TE gap above band 1 of a hexagonal photonic crystal of round holes, with plane group p6mm

Light in the plane of an infinite crystal obeys −∇·(∇H/ε) = (2πν)² H, for the field perpendicular to the plane, where ν is 1 over the vacuum wavelength. The cell is spanned by two unit vectors 120° apart. With centres in fractional coordinates, ε = 1 in a disc of radius 0.36 centred at (0, 0); and ε = 9 elsewhere. Bound max ν₁(k) and min ν₂(k) over the Brillouin zone.

Bounds, including that on |k|, are rounded outwards (lower ones down, upper ones up). So are the percentages that bound gap/midgap, which come from the printed bounds on ν.

Wave vectors are listed in the reciprocal basis, so exp(2πi G·r) is periodic for integers G = (h, j), and |G|² = (4/3)[h² + hj + j²]. The discs fill f = π×0.36²/(√3/2) ≈ 0.4701 of the cell. So 1/ε has mean 0.5290 and Fourier coefficients (8/9) × f F S, where F = 2J₁(x)/x at x = 2π|G| × radius, and S is the mean of exp(−2πi G·r) over the centres. These are the first few, with each entry calculated from unrounded values:

G | G² | x | F | S | coefficient
(1, 0) | 4/3 | 2.61 | 0.358 | 1 | 0.1496
(1, 1) | 4 | 4.52 | −0.105 | 1 | −0.0439
(2, 0) | 16/3 | 5.22 | −0.132 | 1 | −0.0551
(2, 1) | 28/3 | 6.91 | −0.009 | 1 | −0.0038
(3, 0) | 12 | 7.84 | 0.053 | 1 | 0.0222
(2, 2) | 16 | 9.05 | 0.053 | 1 | 0.0221
(3, 1) | 52/3 | 9.42 | 0.038 | 1 | 0.0158

Write [g] for a function's matrix in the kept plane waves. Ritz's method, with [1/ε], gives upper bounds. By Cauchy–Schwarz, multiplication by a positive g is at least the operator that is [1/g]⁻¹ on those waves and 0 on the rest. Apply that to g = 1/ε − 1/c, with a constant c > 9. The omitted waves then decouple and see ε = c. So replacing [1/ε] by 1/c + [1/g]⁻¹ gives lower bounds, so long as each omitted wave has |k + G|² ≥ cν².

For example, at k = (1/2, 0) keep the two waves with |k + G|² = 1/3, the next having 1. The better standing wave puts 0.4701 − 0.1683 of its squared gradient in the discs, so its Ritz value is ν² ≈ (1/3)×(0.3018/1 + 0.6982/9), and ν₁ ≤ 0.356. For ν = 0.213, c ≈ 22.04, and the replacement's smaller eigenvalue is 1/c + 1/(0.3018×1.0475 + 0.6982×15.212) ≈ 0.1368, at least ν²/|k|² ≈ 0.1361. So ν₁ ≥ 0.213 there.

Symmetry and time reversal leave 1/12 of the zone, a triangle with corners Γ = (0, 0), M = (1/2, 0) and K = (1/3, 1/3). There |k| ≤ 0.6667, so c = (least omitted |G| − 0.6667)²/0.51², rounded down, serves up to ν = 0.51. The usual inverse rule, [ε]⁻¹, is the limit c → ∞, which has no such guarantee. Where a coarse search puts the edges:

waves | next G² | c | ν₁ at K | ν₂ at M | ν₂ by the inverse rule | time
19 | 28/3 | 21.9 | [0.253, 0.295] | [0.353, 0.447] | 0.368 | 7 ms
61 | 76/3 | 73.3 | [0.256, 0.270] | [0.369, 0.405] | 0.371 | 11 ms
199 | 76 | 249 | [0.2573, 0.2639] | [0.372, 0.391] | 0.373 | 61 ms
595 | 676/3 | 791 | [0.2575, 0.2611] | [0.374, 0.385] | 0.374 | 0.7 s

With 595 waves, the symmetry points and corners have:

k | vacuum ν² | ν₁ | ν₂
Γ | 0, 4/3 (×6) | [0.000, 0.001] | [0.478, 0.490]
M | 1/3 (×2) | [0.231, 0.236] | [0.374, 0.385]
K | 4/9 (×3) | [0.257, 0.262] | [0.396, 0.408]

The quadratic form is convex in k. So on a triangle, the top Ritz value in the centre's lowest state is greatest at a corner, and bounds ν₁ from above. Five triangles give ν₁ ≤ 0.312:

corners | its ν there
Γ, (1/4, 0), (1/6, 1/6) | 0.110, 0.156, 0.184
(1/6, 1/6), (1/3, 1/12), (1/4, 1/4) | 0.178, 0.218, 0.243
(1/4, 0), M, (1/6, 1/6) | 0.162, 0.295, 0.189
(1/4, 1/4), (1/3, 1/12), K | 0.237, 0.239, 0.301
(1/3, 1/12), M, K | 0.236, 0.261, 0.312

For ν₂, take the lower-bound form, replace it by its tangent in k at the centre, and add a large penalty, of rank one, on its own lowest state there. The least eigenvalue is then at most ν₂², and concave in k, so it's least at a corner. Five triangles give ν₂ ≥ 0.351:

corners | its ν there
Γ, (1/4, 0), (1/6, 1/6) | 0.473, 0.443, 0.443
(1/6, 1/6), M, K | 0.433, 0.351, 0.357
(1/4, 0), (1/3, 1/12), (1/6, 1/6) | 0.445, 0.397, 0.445
(1/4, 0), (3/8, 0), (1/3, 1/12) | 0.443, 0.399, 0.400
(3/8, 0), M, (1/3, 1/12) | 0.399, 0.360, 0.400

Now bisect the worst cell repeatedly, each half keeping its parent's bound if that is better.

triangles | max ν₁ ≤ | min ν₂ ≥ | gap/midgap ≥ | time
1 + 1 | 0.358 | 0.301 | not proved | 0.4 s
5 + 5 | 0.312 | 0.351 | 11.7% | 2.6 s
20 + 20 | 0.262 | 0.373 | 34.9% | 10 s
80 + 80 | 0.262 | 0.374 | 35.2% | 38 s

So 0.262 < ν < 0.374 has no TE mode. Conversely ν₁ ≥ 0.2575 at K and ν₂ ≤ 0.385 at M, which encloses both edges and limits the ratio to 39.7%. Before rounding, the cutoff's uncertainty in those two levels makes up nearly all of the enclosures' combined width. Those two Ritz states hold 94% and 54% of their electric energy where ε = 9.

TM modes fill this gap: band 2 runs from below 0.255 at K to above 0.399 at Γ.

With 301 waves and other sizes:

radius | max ν₁ | min ν₂
0.3 | [0.238, 0.241] | [0.305, 0.317]
0.34 | [0.249, 0.254] | [0.348, 0.362]
0.38 | [0.267, 0.275] | [0.401, 0.417]
0.42 | [0.297, 0.311] | [0.460, 0.477]

Raising ε anywhere lowers every frequency, so 0.275 < ν < 0.348 stays free of TE modes even if each radius errs independently by up to 0.02.